Weighted cluster bounds for the periodic Anderson model on a two-dimensional net with four-rings and two sites per cell at n = 2

Spin-½ electrons move on an infinite two-dimensional lattice with sites A and B in each cell. Each site i also has a second orbital, labelled i′. Each cell's bonds, with the far end's cell offset in brackets, are of two types:
  α: A–B, A–B(0,1)
  β: B–B(1,0), B–B(1,1)
Coordination numbers are 2 for A, and 6 for B.

  H = −Σ_bonds t T_ij + Σ_sites [U₂ d_i′ + ε′ n_i′ − v T_ii′],

with T_ij = Σ_σ (c†_iσ c_jσ + h.c.), n_i = n_i↑ + n_i↓ and d_i = n_i↑ n_i↓. Here t = 1, U₂ = 6, ε′ = −1.5 and v = 1. There are n = 2 electrons per site, or 4 per cell, and e is the ground-state energy per site. How well do clusters of 2 to 4 sites, and stars, bound e from below?

Bounds are rounded outwards (lower ones down, upper ones up), and levels are rounded down unless marked “about”. Unless stated otherwise, gaps and percentages come from the printed numbers.

Single bonds. Sharing each site's terms equally among its bonds writes H as a sum of two-site operators h.
  α, 2 per cell (1 = A, 2 = B): h = −T_12 − 0.5 T_11′ − (1/6) T_22′ + 3 d_1′ + d_2′ − 0.75 n_1′ − 0.25 n_2′. With N = 0 to 8 electrons the lowest levels are 0, −1.2760, −2.4588, −2.9182, −3.1423, −2.4721, −1.6003, −0.3780 and 2.
  β, 2 per cell (1 = B, 2 = B): h = −T_12 − (1/6)(T_11′ + T_22′) + (d_1′ + d_2′) − 0.25(n_1′ + n_2′). The levels are 0, −0.625 − (1/24)√97 ≥ −1.0354, −2.0702, −2.3325, −2.5405, −1.8953, −1.1589, −1/12 and 1.
The minima add, so e ≥ [2 × (−3.1423) + 2 × (−2.5405)]/2 = −5.6828.

Stars. Give each site its own terms, with μ = 0.2, and half of each of its bonds. Its neighbours then enter through a single orbital 2, with hopping ½√(Σt²).
  A: Σt² = 2 × 1², so h = −√0.5 T_12 − T_11′ + 6 d_1′ − 1.7 n_1′ − 0.2 n_1, with lowest levels 0, −2.2479, −3.4940, −3.7035, −3.4082, −2.3171 and 2.2 for N = 0 to 6.
  B: Σt² = 6 × 1², so h = −√1.5 T_12 − T_11′ + 6 d_1′ − 1.7 n_1′ − 0.2 n_1, with lowest levels 0, −2.3575, −4.0890, −4.6403, −3.8723, −2.3275 and 2.2 for N = 0 to 6.
So e ≥ [−3.7035 − 4.6403 + 0.2 × 4]/2 = −3.7719.

Upper bounds come from trial states. Uncorrelated sites, filled at random so as to minimize just the on-site terms, have energy about −2.6194. A Hartree–Fock state in a doubled cell (local spins up to 0.45 per orbital, hardly any net spin) gives e ≤ −3.3880. Separate strips holding 3/4 of the bonds, in matrix-product states of bond dimension 50, give e ≤ −3.3113. A gap is the distance from a lower bound to −3.3880, relative to the energy −2.6194 + 3.3880 = 0.7686 gained over the uncorrelated sites.

Anderson's clusters. Averaging a ground state over the lattice's symmetries keeps its energy and gives equivalent terms equal means. So if a cluster operator h has the same total coefficient, for each type of term, as one cell of H − μ Σ (n_i + n_i′), then 2e − 4μ = ⟨h⟩, which is at least the lowest level λ of h over all sectors of particle number and Sᶻ. Each bound has its own best μ, and a cluster's means refer to a mixture of the lowest states of h with the right density. The table gives the lower bound on e when each total is shared equally, and when the shares are optimized. Sites are named by position, so B10 is site B of cell (1,0).
row | sites | shape | bonds | largest sector | equal weights | optimized | gap | seconds
(a) | A00 B00 B11 | path | 1α 1β | 400 | −4.8038 | −4.7872 | 182% | 0.3
(b) | A00 B00 B01 B11 | 4-ring | 2α 2β | 4900 | −4.1079 | −4.0850 | 91% | 9
No row reaches the star bound.

Number the sites as listed, from 1. Row (a) has bonds α 12, β 23. In its certificate, at μ = 0.61, h is the sum over rows of the coefficient times the average of the operators.
operators | equal share | mean at equal shares (uncertified) | optimized coefficient, rounded
T_ii′ on B, total −1:
  T_22′ | 1/2 | 0.29 | −0.76
  T_33′ | 1/2 | 0.62 | −0.24
d_i′ on B, total 6:
  d_2′ | 1/2 | 0.01 | 4.31
  d_3′ | 1/2 | 0.02 | 1.69
n_i′ on B, total −2.11:
  n_2′ | 1/2 | 0.99 | −1.35
  n_3′ | 1/2 | 0.95 | −0.76
n_i on B, total −0.61:
  n_2 | 1/2 | 0.99 | −0.39
  n_3 | 1/2 | 1.06 | −0.22
The terms that leave no choice add −T_11′ − 2 T_12 − 2 T_23 + 6 d_1′ − 2.11 n_1′ − 0.61 n_1.
With 0, 1, 2, … electrons the lowest levels are about 0.00, −3.59, −7.13, −9.27, −10.50, −11.40, −12.014, −11.91, −10.96, −9.08, −6.43, −3.05, 1.12. The proved minimum gives e ≥ [−12.0144 + 0.61 × 4]/2 = −4.7872. Equal weights let ⟨T_33′⟩ exceed ⟨T_22′⟩ by 0.33, and the optimum brings both to about 0.35.

Reweighting (a) gains 0.0166, or 1.2% of its gap at equal weights. By the unrounded bounds of separate runs, reweighting only T_ii′ gives 87% of that gain, only n_i′ with n_i gives 31% and only d_i′ gives 12%. Reweighting all but T_ii′ gives 70%, all but n_i′ with n_i gives 91% and all but d_i′ gives 96%.

The gap 1.3992 of (a) splits among the terms of H by the difference of their uncertified means:
term | coefficient per site | mean in the bound | in the best trial state | part of the gap
T_ii′ on A | −0.5 | 1.23739 | 0.86509 | 0.1862
T_ii′ on B | −0.5 | 0.35429 | 0.62792 | −0.1368
T_ij on α bonds | −1 | 1.17027 | 0.91179 | 0.2585
T_ij on β bonds | −1 | 1.56470 | 0.49359 | 1.0711
d_i′ on A | 3 | 0.03812 | 0.03162 | −0.0195
d_i′ on B | 3 | 0.00895 | 0.02081 | 0.0356
n_i′ on A | −0.75 | 0.87829 | 0.91105 | −0.0246
n_i′ on B | −0.75 | 0.98508 | 0.94696 | 0.0286
These approximate parts add up to 1.3991.

Result: −3.7719 ≤ e ≤ −3.3880, a gap of 50%. The lower bound comes from the stars, as worked above.